Quantum bond vibrations in the dianion of chrysene, C₁₈H₁₂²⁻

In a Su–Schrieffer–Heeger model without Coulomb terms, 20 π electrons in all, each of spin ½, move on 18 carbon atoms, bonded along 1–2–3–4–5–6–1, 4–10–11–12–13–14–15–16–17–18–9–10, 5–7–8–9, 13–18. The one-electron matrix h has −t on each of the 21 bonds, and each t is the coordinate of its own untruncated oscillator, with the potential (t − 1)²/κ and the quantum ω. In units of an unstrained bond's hopping, κ = 0.6 and ω = 0.2. Enclose the ground energy E, counted from the free oscillators' zero-point energy.

Bounds are rounded outwards (lower ones down, upper ones up), and both terms of a bond's energy are rounded so as to lower it. The tables' gaps come from the printed numbers.

At t = 1, det(x + h) = (x⁹ − x⁸ − 10x⁷ + 8x⁶ + 32x⁵ − 21x⁴ − 39x³ + 22x² + 15x − 8)(x⁹ + x⁸ − 10x⁷ − 8x⁶ + 32x⁵ + 21x⁴ − 39x³ − 22x² + 15x + 8). The occupied Hückel levels are −2.499, −2.167, −1.701, −1.540, −1.286, −1.216, −0.875, −0.792, −0.520, 0.520, which give −24.152. A Lewis structure that doubles 1–6, 2–3, 4–5, 7–8, 9–18, 10–11, 12–13, 14–15, at t = 1.6, gives E ≤ −8·2.6 = −20.8.

At any geometry the electrons' energy is at least −tr|X| + 2μ, with X = h − μ, and tr|X| ≤ tr(A + XA⁻¹X)/2 for every matrix A > 0. That is quadratic in the t's, so H lies above a set of softened harmonic oscillators. For μ = 0 and a diagonal A, each atom adds −A/2. A bond gains −ct², with c the mean of 1/A on its two atoms, and its ground energy is −c/(1 − κc) + (ω/2)(√(1 − κc) − 1).
A = 2.1, as in McClelland's bound, gives E ≥ −18·1.05 − 21(0.6667 + 0.0155) = −33.2262. Better, take A = 2 on the twelve atoms with two bonds and 2.4 on the six atoms with three bonds:
eight bonds of type 2–2: c = 1/2, 1 − κc = 7/10, energy −0.7143 − 0.0164
eight bonds of type 2–3: c = 11/24, 1 − κc = 29/40, energy −0.6322 − 0.0149
five bonds of type 3–3: c = 5/12, 1 − κc = 3/4, energy −0.5556 − 0.0134
So E ≥ −(12·2 + 6·2.4)/2 − 8·0.7307 − 8·0.6471 − 5·0.569 = −33.0674.

From above, relaxing the bonds to t = 1 + κp, with p the bond order, moves the levels to −3.30, −2.92, −2.33, −2.09, −1.71, −1.66, −1.20, −1.13, −0.64, 0.64, at an elastic cost of 4.275. From the unrounded levels, that determinant gives E ≤ −28.411, and mixing in states with one phonon and one electron–hole pair gives E ≤ −28.547 (40 ms). The unrounded levels' HOMO–LUMO gap goes from 0.272 to 0.488. The tables give upper minus lower bound relative to the upper bound's gain over Hückel, here 4.395. The choice A = |X|, with μ at the Fermi level, makes the inequality exact at one geometry. At the relaxed one its diagonal is 1.87, 1.84, 1.81, 2.11, 2.15, 1.78, 1.76, 1.81, 2.09, 2.09, 1.81, 1.76, 2.15, 1.78, 1.87, 1.84, 1.81, 2.11. The first two rows are worked above, and each later bound is a separate certificate with a full matrix A.
A | E ≥ | gap
a number | −33.2262 | 106%
by number of bonds | −33.0674 | 103%
|X| with every t ≈ 1.34 | no bound: the oscillators are unstable | undefined
|X| at the relaxed geometry | −29.326 | 18%
optimized (20 ms) | −29.136 | 13%

At the relaxed geometry the comparison potential touches the true one and is convex, so for classical nuclei that geometry is the global minimum (to 10⁻⁶ in energy). The optimized A leaves frequencies of 0.56 to 0.84 times ω. Against the determinant it loses 0.725, 13% of that in the potential's minimum and 87% in zero-point energy, while the phonon admixture gains 0.136. Uncertified:
bonds | Hückel p | relaxed t | mean t in the lower bound
1–2, 15–16 | 0.67 | 1.40 | 1.37
1–6, 14–15 | 0.64 | 1.39 | 1.39
2–3, 16–17 | 0.59 | 1.35 | 1.37
3–4, 17–18 | 0.63 | 1.40 | 1.36
4–5, 13–18 | 0.53 | 1.31 | 1.29
4–10, 9–18 | 0.42 | 1.23 | 1.26
5–6, 13–14 | 0.55 | 1.33 | 1.32
5–7, 12–13 | 0.55 | 1.34 | 1.32
7–8, 11–12 | 0.57 | 1.33 | 1.37
8–9, 10–11 | 0.66 | 1.42 | 1.36
9–10 | 0.43 | 1.25 | 1.27

one change | range of relaxed t | E ≥, relaxed A | E ≥, optimized A | E ≤ | gap
ω = 0.03 | as above | −28.549 | −28.539 | −28.434 | 2.5%
ω = 0.3 | as above | −29.784 | −29.436 | −28.603 | 19%
ω = 0.5 | as above | −30.699 | −29.980 | −28.698 | 28%
ω = 1 | as above | −32.986 | −31.166 | −28.881 | 48%
κ = 0.1 | 1.04 to 1.07 | −25.029 | −25.017 | −24.889 | 17%
κ = 0.2 | 1.08 to 1.13 | −25.896 | −25.861 | −25.624 | 16%
κ = 0.3 | 1.12 to 1.20 | −26.756 | −26.691 | −26.357 | 15%
κ = 1.2 | 1.41 to 1.88 | unstable | −33.935 | −32.914 | 12%
κ = 1.5 | 1.49 to 2.12 | unstable | −36.326 | −35.098 | 11%